Which of these lower bounds are real? 8 electrons in 6 orbitals of 1,2,4,5-tetrazine

1,2,4,5-tetrazine (C₂H₂N₄, SMILES c1nncnn1, with its heavy atoms numbered from the left). Bond lengths in Å: N3–C4, C4–N5 1.32; N5–N6 1.30. We keep 8 electrons in 6 delocalized RHF/6-31G orbitals, named by their main parts, and freeze the other 34. Filled in the mean field: 1 = σ(N5–N6), 2 = σ(N5–N6) − sp(N6) − sp(N5), 3 = sp(N6) − sp(N5) − π(N3–C4–N5), 4 = sp(N6) − sp(N5) + π(N3–C4–N5). Empty: 5 = π*(C4–N5–N6), 6 = σ*(N5–N6).
H = Σ h_pq E_pq + ½ Σ (pq|rs) (E_pq E_rs − δ_qr E_ps), where E_pq = a†_p↑ a_q↑ + a†_p↓ a_q↓. It is defined by these rounded integrals, in millihartree, with h_pq = h_qp and (pq|rs) = (qp|rs) = (rs|pq). Any others are small, and are set to zero.
h11 = −4651, h22 = −3574, h33 = −3215, h44 = −3028, h55 = −3139, h66 = −3381, h12 = −122, h13 = 42, h14 = 19, h15 = 4, h16 = −78, h23 = −42, h24 = −118, h25 = −58, h26 = −63, h34 = −372, h35 = −307, h36 = 126, h45 = 342, h46 = 162, h56 = 38
(11|11) = 793, (11|22) = 536, (11|33) = 448, (11|44) = 407, (11|55) = 497, (11|66) = 736, (22|22) = 514, (22|33) = 432, (22|44) = 391, (22|55) = 436, (22|66) = 552, (33|33) = 411, (33|44) = 370, (33|55) = 409, (33|66) = 456, (44|44) = 384, (44|55) = 397, (44|66) = 416, (55|55) = 480, (55|66) = 512, (66|66) = 750
(12|12) = 53, (13|13) = 38, (14|14) = 29, (15|15) = 30, (16|16) = 162, (23|23) = 126, (24|24) = 85, (25|25) = 22, (26|26) = 62, (34|34) = 93, (35|35) = 58, (36|36) = 26, (45|45) = 60, (46|46) = 22, (56|56) = 31
(11|12) = 50, (11|13) = −5, (11|14) = 3, (11|15) = 3, (11|23) = −12, (11|24) = 14, (11|25) = 16, (11|34) = 101, (11|35) = 68, (11|36) = −55, (11|45) = −73, (11|46) = −59, (11|56) = −17, (22|12) = 6, (22|13) = −5, (22|14) = −3, (22|16) = 6, (22|24) = 21, (22|25) = 15, (22|26) = 6, (22|34) = 106, (22|35) = 47, (22|45) = −61, (22|46) = −11, (22|56) = −6, (33|12) = −9, (33|13) = −6, (33|14) = 4, (33|15) = −12, (33|16) = 8, (33|23) = 4, (33|24) = 4, (33|25) = 15, (33|26) = 8, (33|34) = 55, (33|35) = 35, (33|36) = −9, (33|45) = −19, (33|46) = −8, (33|56) = −9, (44|13) = −8, (44|14) = −16, (44|15) = 6, (44|16) = 28, (44|23) = 26, (44|24) = 31, (44|25) = −9, (44|26) = 19, (44|34) = 19, (44|35) = 5, (44|36) = −7, (44|45) = −26, (44|46) = −11, (44|56) = 7, (55|12) = 18, (55|13) = −23, (55|14) = −14, (55|15) = −7, (55|16) = 46, (55|23) = 39, (55|24) = 36, (55|25) = 4, (55|26) = 26, (55|34) = 27, (55|35) = 42, (55|36) = −15, (55|45) = −40, (55|46) = −15, (55|56) = −4, (66|12) = 57, (66|13) = −4, (66|15) = 5, (66|23) = −11, (66|24) = 15, (66|25) = 16, (66|34) = 100, (66|35) = 64, (66|36) = −30, (66|45) = −77, (66|46) = −41, (66|56) = −12
(12|13) = −3, (12|14) = 3, (12|15) = 3, (12|16) = −2, (12|23) = −2, (12|24) = −3, (12|34) = −25, (12|36) = 6, (12|46) = 6, (12|56) = −5, (13|14) = 21, (13|15) = 14, (13|16) = −53, (13|23) = −51, (13|24) = −39, (13|26) = −12, (13|34) = 12, (13|35) = −20, (13|36) = 2, (13|45) = 4, (13|46) = −4, (13|56) = 8, (14|15) = −5, (14|16) = −45, (14|23) = −41, (14|24) = −35, (14|25) = 6, (14|26) = −10, (14|34) = 7, (14|35) = −2, (14|36) = −3, (14|45) = 14, (14|46) = 5, (14|56) = −13, (15|16) = −13, (15|23) = −10, (15|24) = −2, (15|25) = −9, (15|26) = −8, (15|34) = 4, (15|35) = −11, (15|36) = 7, (15|45) = −5, (15|46) = −9, (15|56) = 11, (16|23) = 78, (16|24) = 63, (16|25) = −10, (16|26) = 61, (16|34) = −23, (16|35) = 26, (16|36) = −2, (16|45) = −23, (16|56) = 7, (23|24) = 94, (23|25) = −5, (23|26) = 56, (23|34) = −34, (23|35) = 24, (23|45) = −4, (23|46) = 2, (23|56) = 6, (24|25) = −13, (24|26) = 42, (24|34) = −8, (24|35) = 20, (24|36) = −2, (24|45) = −24, (24|56) = 4, (25|26) = −6, (25|34) = 12, (25|35) = 10, (25|56) = −3, (26|34) = −16, (26|35) = 13, (26|36) = −2, (26|45) = −9, (26|46) = 2, (26|56) = 5, (34|35) = 27, (34|36) = −2, (34|45) = −40, (34|46) = −11, (34|56) = −4, (35|36) = −6, (35|45) = −20, (35|46) = −4, (35|56) = −15, (36|46) = 16, (36|56) = 8, (45|46) = 12, (45|56) = −9, (46|56) = −8

Several shortcuts offer a lower bound on the lowest singlet level without proving a gap. The aim is to refute each with a trial state, or else to prove it properly. The exact low levels and their states were computed first, by diagonalization. No proof relies on them, but they were used to pose the problem, and help to choose where to start and when to stop. A ket such as |2u22d0⟩ is the normalized, spin-adapted configuration with those occupations n1, n2, …, where u and d are single electrons that raise and lower the running spin by ½ (Condon–Shortley phases, creators in orbital order). Numbers are shown rounded, so 0.00 need not be exactly zero, and bounds are rounded outwards. Any number whose inputs aren't all shown comes from unrounded values, and a list of the lowest or largest may stop within a tie.

Setting up
E₁ ≤ E₂ ≤ … are the levels of H on the 105 singlet configurations of 8 electrons.
Measure energies from ⟨222200|H|222200⟩ = −17346. The mean field of |222200⟩, F_pq = h_pq + Σ_r n_r [(pq|rr) − ½(pr|rq)], has F11 = −1196, F22 = −606, F33 = −561, F44 = −515, F55 = 169 and F66 = 667, with the rest at most 2 in size.
The lowest diagonal energies:
  |222200⟩ at 0
  ⟨2u22d0|H|2u22d0⟩ = F55 − F22 − (22|55) + 2(25|25) = 169 + 606 − 436 + 2·22 = 383
  ⟨222ud0|H|222ud0⟩ = F55 − F44 − (44|55) + 2(45|45) = 169 + 515 − 397 + 2·60 = 407
  |22u2d0⟩ at 437, |222020⟩ at 764, |222u0d⟩ at 810

A trial state for E₁
Let ψ be the normalized lowest state in a trial space of selected configurations, with the mean μ (an upper bound), the residual r = (H − μ)ψ and the variance σ² = |r|². Select |222200⟩, |022202⟩ and |ud2202⟩. Their matrix's lower triangle:
  |222200⟩: 0
  |022202⟩: 162, 2649
  |ud2202⟩: −86.3, 7.1, 2123
Then μ = −13.38 and σ² = 20800. Here ψ = 1.00|222200⟩ − 0.06|022202⟩ + 0.04|ud2202⟩. The trial space holds the lowest configuration and the two that couple to it most. It was picked from eight simple trial spaces, favouring those for which the exact level shows that shortcuts fail. If the first level is E and the second is at least β > μ, then ⟨(H − E)(H − β)⟩ ≥ 0 gives Temple's bound E ≥ μ − σ²/(β − μ), whose last term is the loss.

The shortcuts (none of them proved, with Δ = H_ff − μ)
  (a) Temple's formula with the second Ritz value: β = 2126.5 gives −13.4 − 20800/2140 = −23.1
  (b) Temple's formula with the second diagonal energy: β = 383 gives −13.4 − 20780/396.4 = −65.8
  (c) Weinstein's μ − σ, as some level lies within σ of μ: −13.38 − √20780 = −157.5
  (d) Second order, doubled for safety, μ − 2 Σ r²/Δ: −13.4 − 2(60²/777 + 58²/844 + 61²/1739 + …) = −48.6
  (e) The line through the lowest configuration's and ψ's variance and mean, at zero variance: −13.4·55000/(55000 − 20800) = −21.5

What could they have missed?
A configuration with coupling r that lies Δ higher should lower a state by the gain √(Δ²/4 + r²) − Δ/2. The gains for ψ add up to 18, as if its residual lay 20800/18 = 1200 above μ, so any β much above 1200 is suspect. But the residual can't warn of a state that ψ barely couples to. Each low configuration, less the gains from those above it:
  |222200⟩: 0 − 32 = −32, with 1.00 in ψ
  |2u22d0⟩: 383 − 92 = 291, with r = −3.1
  |222ud0⟩: 407 − 111 = 296, with r = 1.4
  |22u2d0⟩: 437 − 62 = 375, with r = −1.4

To second order, E₁ ≈ −31. So try to prove E₁ > −157.5, which takes a lower bound on E₁.

A lower bound on E₁
The bootstrap bounds an operator from below by writing it, at fixed electron number and spin, as a constant plus spin-summed squares |O|² = O†O of combinations of aa, a†a† or a†a (the P, Q and G conditions). Its certificates are checked exactly but not printed. The bootstrap of H itself gives E₁ ≥ −30.5. Below, P†_pq creates a normalized singlet pair. In |222200⟩ the squares add up to 30.5, with 15 from densities, 3 from spin densities, 9 from hole pairs and the rest from electron pairs. That includes 12 from 390|E_16 + 0.5E_26 + 0.3E_35 − 0.3E_45 + 0.09E_61 + …|² and 6.4 from 221|P†_11 + 0.9P†_33 + 0.8P†_44 + 0.7P†_22 + 0.14P†_55 + …|².

Hence E₁ ≥ −30.5, which is above −48.6. So (b), (c) and (d) are true.

To second order, E₁ ≈ −31. So try to prove E₁ < −21.5, which takes an upper bound on E₁.

Improving the trial state for E₁
Each addition cancels its share of σ², but brings new residuals.
Candidates to add:
  |222020⟩: r = 0.997·60 = 60, Δ = 777, gain 4.6, share 17%
  |22ud20⟩: r = 0.997·28.3 = 28.2, Δ = 876, gain 0.91, share 4%
  |220220⟩: r = 0.997·58 = 57.8, Δ = 844, gain 3.9, share 16%
  |202202⟩: r = 0.997·62 − 0.061·53 + 0.0405·69 = 61.4, Δ = 1739, gain 2.2, share 18%
This step's goal is to bring the upper bound on E₁ below −21.6. Steps of fewer configurations were tried first, but the best of each size falls short of that. Add |222020⟩, |220220⟩ and |202202⟩, the best three of these for μ. Then μ = −23.1 and σ² = 9180.

Hence E₁ ≤ −23.1, which is below −21.5. So (e) is false.

To second order, E₁ ≈ −29. So try to prove E₁ < −23.1, which takes an upper bound on E₁.

Improving the trial state for E₁
The largest |r| are 32 on |u22dud⟩, 32 on |u2d2ud⟩ and 27 on |u2u2dd⟩. Add all above 30, which takes the trial space from six to eight configurations. Then μ = −24.3 and σ² = 6940.

Hence E₁ ≤ −24.3, which is below −23.1. So (a) is false.

Result
So E₁ lies in [−30.5, −24.3], a window of 6.2.
  (a) −23.1: false, by at least 1.2
  (b) −65.8: true, with at least 35 to spare
  (c) −157.5: true, with at least 127 to spare
  (d) −48.6: true, with at least 18 to spare
  (e) −21.5: false, by at least 2.8
Diagonalization gives E₁ = −28.79 and E₂ = 281 (computed). So (b) reached a true bound from a false β.

A second case: 7 electrons in a doublet, with the same Hamiltonian

Several shortcuts offer a lower bound on the lowest doublet level without proving a gap. The aim is to refute each with a trial state, or else to prove it properly. Again the exact levels and states were used to pose the problem, and help to choose where to start and when to stop.

Setting up
E₁ ≤ E₂ ≤ … are the levels of H on the 210 doublet configurations of 7 electrons.
Measure energies from ⟨222u00|H|222u00⟩ = −16831. The mean field of |222u00⟩ has F11 = −1588.5, F22 = −954.5, F33 = −884.5, F44 = −707, F55 = −198, F66 = 262, F12 = −15.5, F16 = −26.5, F23 = −29, F24 = −14.5, F26 = −20, F35 = −26 and F45 = 14, with the rest at most 11.5 in size.
The lowest diagonal energies:
  |222u00⟩ at 0
  ⟨22u200|H|22u200⟩ = F44 − F33 + ½(44|44) − (33|44) + ½(34|34) = −707 + 884.5 + ½·384 − 370 + ½·93 = 46
  ⟨2u2200|H|2u2200⟩ = F44 − F22 + ½(44|44) − (22|44) + ½(24|24) = −707 + 954.5 + ½·384 − 391 + ½·85 = 91
  ⟨2220u0|H|2220u0⟩ = F55 − F44 + ½(44|44) − (44|55) + ½(45|45) = −198 + 707 + ½·384 − 397 + ½·60 = 334
  |2u2ud0⟩ at 371

A trial state for E₁
Select |222u00⟩, |022u02⟩, |uu220d⟩, |ud2u02⟩ and |202u02⟩. Their matrix's lower triangle:
  |222u00⟩: 0
  |022u02⟩: 162, 2624
  |uu220d⟩: 89.4, 77, 1485
  |ud2u02⟩: −86.3, −18, −75, 2054
  |202u02⟩: 62, 53, 12, 45, 1613
Then μ = −20.07 and σ² = 25000. Here ψ = 1.00|222u00⟩ − 0.06|022u02⟩ − 0.05|uu220d⟩ + 0.04|ud2u02⟩ − 0.04|202u02⟩. The trial space holds the lowest configuration and the four that couple to it most. It was picked from eight simple trial spaces, favouring those for which the exact level shows that shortcuts fail.

The shortcuts (none of them proved, with Δ = H_ff − μ)
  (a) Temple's formula with the second Ritz value: β = 1471 gives −20.07 − 25000/1491 = −36.8
  (b) Temple's formula with the second diagonal energy: β = 46 gives −20.066 − 24973/66.066 = −398.1
  (c) Weinstein's μ − σ, as some level lies within σ of μ: −20.1 − √24970 = −178.1
  (d) Second order, doubled for safety, μ − 2 Σ r²/Δ: −20.1 − 2(56²/398 + 58²/764 + 27²/354 + …) = −85.4
  (e) The line through the lowest configuration's and ψ's variance and mean, at zero variance: −20.07·73500/(73500 − 25000) = −30.4

What could they have missed?
The gains for ψ add up to 32, as if its residual lay 25000/32.4 = 770 above μ, so any β much above 750 is suspect. Each low configuration, less the gains from those above it:
  |222u00⟩: 0 − 57 = −57, with 1.00 in ψ
  |22u200⟩: 46 − 67 = −21, with r = −6.9
  |2u2200⟩: 91 − 103 = −12, with r = −1.4
  |2220u0⟩: 334 − 158 = 176, with r = 27

To second order, E₁ ≈ −53. So try to prove E₁ > −398.1, which takes a lower bound on E₁.

A lower bound on E₁
The bootstrap of H itself gives E₁ ≥ −79. In |222u00⟩ the squares add up to 79, with 45 from densities, 16 from spin densities, 11 from hole pairs and the rest from electron pairs. That includes 25 from 406|E_16 + 0.5E_26 + 0.2E_35 − 0.2E_45 + 0.13E_42 + …|² and 15 from 77|E_45 + 0.7E_16 − 0.7n6 − 0.5(n1 − 2) − 0.4E_43 + …|².

Hence E₁ ≥ −79, which is above −85.4. So (b), (c) and (d) are true.

To second order, E₁ ≈ −53. So try to prove E₁ < −30.4, which takes an upper bound on E₁.

Improving the trial state for E₁
Candidates to add:
  |2220u0⟩: r = 0.995·27 = 27, Δ = 354, gain 2.0, share 3%
  |22uud0⟩: r = 0.995·56 = 56, Δ = 398, gain 7.7, share 13%
  |2202u0⟩: r = −0.995·27 = −27, Δ = 447, gain 1.6, share 3%
  |220u20⟩: r = 0.995·58 = 57.7, Δ = 764, gain 4.3, share 13%
This step's goal is to bring the upper bound on E₁ below −30.5. Steps of one configuration were tried first, but the best falls short of that. Add |22uud0⟩ and |220u20⟩, the best two of these for μ. Then μ = −32.06 and σ² = 19700.

Hence E₁ ≤ −32, which is below −30.4. So (e) is false.

To second order, E₁ ≈ −54. So try to prove E₁ < −36.8, which takes an upper bound on E₁.

Improving the trial state for E₁
The largest |r| are 42 on |02220u⟩, 35 on |20220u⟩ and 30 on |ud220u⟩. Totals above each cut:
  above 30: two configurations, gain 2.3, share 15%
  above 20: 16 configurations, gain 11, share 56%
  above 10: 48 configurations, gain 21, share 91%
This step's goal is to bring the upper bound on E₁ below −36.9. Of the cuts on |r| that were tried (30 and 20), take the highest that meets the goal. Add all above 20, and then any whose new residuals are above it, which takes the trial space from seven to 35 configurations. Then μ = −59.15 and σ² = 8860.

Hence E₁ ≤ −59.1, which is below −36.8. So (a) is false.

Result
So E₁ lies in [−79, −59.1], a window of 19.9.
  (a) −36.8: false, by at least 22
  (b) −398.1: true, with at least 319 to spare
  (c) −178.1: true, with at least 99 to spare
  (d) −85.37: true, with at least 6.3 to spare
  (e) −30.4: false, by at least 28
Diagonalization gives E₁ = −67.96 and E₂ = −1 (computed). So (b) reached a true bound from a false β.